Two bosons and an impurity in a one-dimensional trap

Two identical bosons A of mass 1 and an atom B of mass 6 move on a continuous line, each in a harmonic trap with ħ = ω = 1. Pairs repel by gδ(x − x′), with g(AA) = 0 and g(AB) = 10. E is the third level of even parity of the internal motion, without the centre of mass's ½.

Bounds are rounded outwards (lower ones down, upper ones up). Gaps come from the printed numbers.

In mass-scaled coordinates this is a plane oscillator, where a pair of reduced mass μ makes a δ line of strength γ = g√μ: 10√(6/7) = 9.2582 for AB. Each ordering fills a wedge of angle φ, with cos²φ = (1/2) × (6/7)/1² = 3/7 (49.107°) for AAB and cos²φ = (6/7) × (6/7)/6² = 1/49 (81.787°) for ABA. Free levels are 1, 3, 3, 5, 5, 5, 7, 7, …, and hard cores on all three pairs give 3 + 180°/81.787° in ABA, so 3 ≤ E ≤ 5.201.

In the free states with (2, 0) and (0, 2) quanta along and across AA, √π V = 2 × 9.2582 × [[17/49, 18/49], [18/49, 41/98]] ≈ [[6.424, 6.802], [6.802, 7.747]], with eigenvalues 0.251 and 13.920, so first order estimates 3 + 13.920/√π = 10.854, beyond even the hard-core value.

Weinstein weakens each line by letting it act on only n Hermite modes. With G their free resolvent, each negative eigenvalue of 1/γ + G(ε) is a level lifted above ε. Take ε = 4.13 and the mode exp(−x²/2), which leaves 3.63 for the motion across. On one line G = Γ(−1.565)/2Γ(−1.065) = 0.076510. Between lines √π G = Σⱼ C(2j, j) 4⁻ʲ cos²ʲφ/(2j + 1 − ε):
AB and the other AB: −1/3.13 − (1/98)/1.13 + (3/19208)/0.87 + 2.66×10⁻⁶/2.87 + 4.74×10⁻⁸/4.87 + …, so the whole series gives G = −0.185245.
On the normalized sum of the AB modes, 1/γ + G = 0.108012 + 0.076510 − 0.185245 ≈ −0.00072. Of three free levels under 4.13, two can stay, so E ≥ 4.13. At 4.18, 0.032 lifts zero of three, too few.

Rayleigh–Ritz with polynomials in each wedge's polar coordinates gives upper bounds. Gaps are relative to the shift from 3, about 1.65.
n | trial functions | lower | upper | gap | time
1 | hard cores | 4.13 | 5.21 | 65% | 30 ms
2 | hard cores | 4.29 | 5.21 | 56% | 30 ms
4 | 45 | 4.622 | 4.648 | 1.6% | 30 ms
8 | 91 | 4.6430 | 4.6478 | 0.29% | 30 ms
16 | 191 | 4.6465 | 4.6478 | 0.079% | 50 ms
32 | 305 | 4.64739 | 4.64773 | 0.021% | 0.10 s
So 4.64739 ≤ E ≤ 4.64773.

The same methods enclose the other low levels of this symmetry.
level | free | bounds (lower at n = 8) | all cores hard
lowest | 1 | [2.6914, 2.6928] | 1 + 180°/81.787° ≈ 3.201 in ABA
second | 3 | [3.10478, 3.10498] | 1 + 180°/49.107° ≈ 4.665 in AAB
fourth | 5 | [5.09129, 5.09185] | 3 + 180°/49.107° ≈ 6.665 in AAB
fifth | 5 | [6.325426, 6.325433] | 5 + 180°/81.787° ≈ 7.201 in ABA
sixth | 5 | [6.598, 6.609] | 1 + 540°/81.787° ≈ 7.603 in ABA

Scaling all couplings:
g(AB) | lower at n = 16 | upper
1 | 3.60978 | 3.60999
5 | 4.4336 | 4.4349
20 | 4.74891 | 4.74989
100 | 4.81756 | 4.81831